Pairing of 48 active electrons in shells of a spherical metal cluster: quasi-spin bounds

Above seven frozen levels, the model keeps six levels (2d, 1h, 3s, 2f, 1i, 3p) at ε = 0, 0.5, 0.6, 2.6, 2.8, 3.6 (in model units), with room for Ω = 5, 11, 1, 7, 13, 3 time-reversed pairs. All 48 electrons are paired (seniority 0). With p_j pairs in level j, and S₊ = Σ S_j₊ creating a pair in any state,
H = p₂ + 1.2 p₃ + 5.2 p₄ + 5.6 p₅ + 7.2 p₆ − G S₊S₋, G = 0.5.
Bound the lowest energy E in this sector.

Bounds are rounded outwards (lower ones down, upper ones up), and the terms that go into them to the safe side. Gaps come from the printed numbers, unless stated otherwise.

The levels are quasi-spins 5/2, 11/2, 1/2, 7/2, 13/2, 3/2, with S_j₊S_j₋ = p_j(Ω_j − p_j + 1). The Fermi sea p = (5, 11, 1, 7, 0, 0) gives E ≤ 48.6 − 0.5·(5·1 + 11·1 + 1·1 + 7·1) = 36.6. The total quasi-spin is ≤ 20, so its Casimir gives S₊S₋ ≤ 24·17 = 408 and E ≥ 48.6 − 0.5·408 = −155.4. The state φ that attains 408 fills each level to 3/5, and has energy (3/5)·143 − 204 ≤ −118.2.

Pair vibrations (RPA). Close the lowest three levels, with 17 pairs and energy 12.2. Let b = S_j₋/√Ω_j above and S_j₊/√Ω_j below. Then b†b is at most the number of excitations and [b, b†] ≤ 1, so Bogoliubov's sum of squares for true bosons, if stable, still bounds H from below. Give the bosons the coupling 0.051, and bound the other 0.449 of G by the Casimir. The modes solve
5/z + 11/(z − 1) + 1/(z − 1.2) + 7/(5.2 − z) + 13/(5.6 − z) + 3/(7.2 − z) = 1/0.051.
At z = 3.93 the left side is at most 1.2723 + 3.7543 + 0.3664 + 5.5119 + 7.7845 + 0.9175 < 1/0.051, so this chemical potential is stable, and the roots below that are ≤ 0.17, 1.19 and 2.15. Their shifts from the closed levels give the zero-point energy, and the seven extra pairs count at the chemical potential, so E ≥ 12.2 + 7·3.93 − (0.17 − 0) − (1.19 − 1) − (2.15 − 1.2) − 0.449·408 ≥ −144.8.

Schur complement. The state φ draws 24 of 40 places without replacement, so its energy variance is (24·16/39)·[764.92/40 − (143/40)²] ≤ 62.45. Orthogonal to φ the quasi-spin is ≤ 19, so S₊S₋ ≤ 23·16 and H ≥ 48.6 − 0.5·368 = −135.4. The lower root of (−118.2 − E)(−135.4 − E) = 62.45 gives E ≥ −138.5.

Barta. No off-diagonal element of H is positive, so E is at least the least local energy Hψ/ψ of any ψ > 0. With the amplitude Π x_j^p_j on each placement of the 24 pairs, Hψ/ψ = Σ 2ε_j p_j − G[24 + (Σ p_j/x_j)(Σ (Ω_j − p_j) x_j)]. For x = 1, 0.958, 0.95, 0.782, 0.765, 0.701, the five lowest of the 3,332 fillings p and the highest are
(1, 0, 0, 7, 13, 3): 130.8 − 0.5·(24 + 31.225·15.488) ≥ −123.01
(0, 1, 0, 7, 13, 3): 131.8 − 0.5·(24 + 31.2684·15.53) ≥ −123.00
(0, 0, 1, 7, 13, 3): 132 − 0.5·(24 + 31.278·15.538) ≥ −123.00
(5, 11, 1, 7, 0, 0): 48.6 − 0.5·(24 + 26.487·12.048) ≥ −122.96
(5, 11, 1, 6, 1, 0): 49 − 0.5·(24 + 26.514711·12.065) ≥ −122.95
(0, 8, 1, 7, 8, 0): 90.4 − 0.5·(24 + 28.813·13.802) ≥ −120.44
So E ≥ −123.01.

Two-level pieces. Write H as a sum of five pieces, each with one step of the spectrum and a share of G, so that E is at least the sum of their minima. With q pairs above level k, a piece is tridiagonal in q, for two quasi-spins that Perron–Frobenius makes maximal.
k | piece | quasi-spins | q | lowest ≥
1 | 1 q − 0.05 S₊S₋ | 5/2, 35/2 | 19 to 24 | 0.11
2 | 0.2 q − 0.015 S₊S₋ | 8, 12 | 8 to 24 | −3.40
3 | 4 q − 0.33 S₊S₋ | 17/2, 23/2 | 7 to 23 | −82.33
4 | 0.4 q − 0.035 S₊S₋ | 12, 8 | 0 to 16 | −10.72
5 | 1.6 q − 0.07 S₊S₋ | 37/2, 3/2 | 0 to 3 | −26.33
Piece 1 has diagonal (2.6, 3.6, 4.8, 6.2, 7.8, 9.6) and off-diagonal −0.05·(40, √2520, √2772, √2392, √1440). Shifted by −0.11, its pivots are 2.49, 1.88, 1.35, 0.939, 1.32, 6.8 > 0.
Piece 5 has diagonal (−23.52, −22.76, −21.72, −20.4) and off-diagonal −0.07·(√1008, √1380, √1056). Shifted by 26.33, its pivots are 2.81, 1.81, 0.879, 0.042 > 0.
Summing all five, E ≥ −122.67.

The projected BCS state (S₁₊ + 0.95 S₂₊ + 0.94 S₃₊ + 0.77 S₄₊ + 0.76 S₅₊ + 0.7 S₆₊)²⁴|0⟩/24! has a squared norm of about 1.71×10⁷, the t²⁴ coefficient of (1 + t)⁵ (1 + 0.9025 t)¹¹ (1 + 0.8836 t) (1 + 0.5929 t)⁷ (1 + 0.5776 t)¹³ (1 + 0.49 t)³. It has ⟨p⟩ ≈ 3.42, 7.28, 0.657, 3.92, 7.19, 1.53 and, from unrounded values, Σ 2ε_j⟨p_j⟩ ≤ 79.7406 and ⟨S₊S₋⟩ ≥ 402.0708, so E ≤ 79.7406 − 0.5·402.0708 ≤ −121.294. Barta's least and greatest local energies Hψ/ψ for a converged ψ > 0 (3,332 components, 0.1 s) give −121.298 ≤ E ≤ −121.297, with ⟨p⟩ ≈ 3.42, 7.30, 0.659, 3.93, 7.16, 1.53. That upper bound is a gain of 157.897 on the sea, of which this projected state misses 0.0019%.

The column G = 0.5 gives the gap from each lower bound above to −121.297, as a share of that gain. The other two use their own gains, and retuned, unrounded bounds.
method | G = 0.125 | G = 0.5 | G = 2 | time
Casimir | 113% | 22% | 5.0% | <1 ms
bosons | 66% | 15% | 3.5% | 0.2 s
Schur | 99% | 11% | 0.087% | <1 ms
Barta | 15% | 1.1% | 0.062% | 90 ms
two-level pieces | 13% | 0.87% | 0.047% | 0.2 s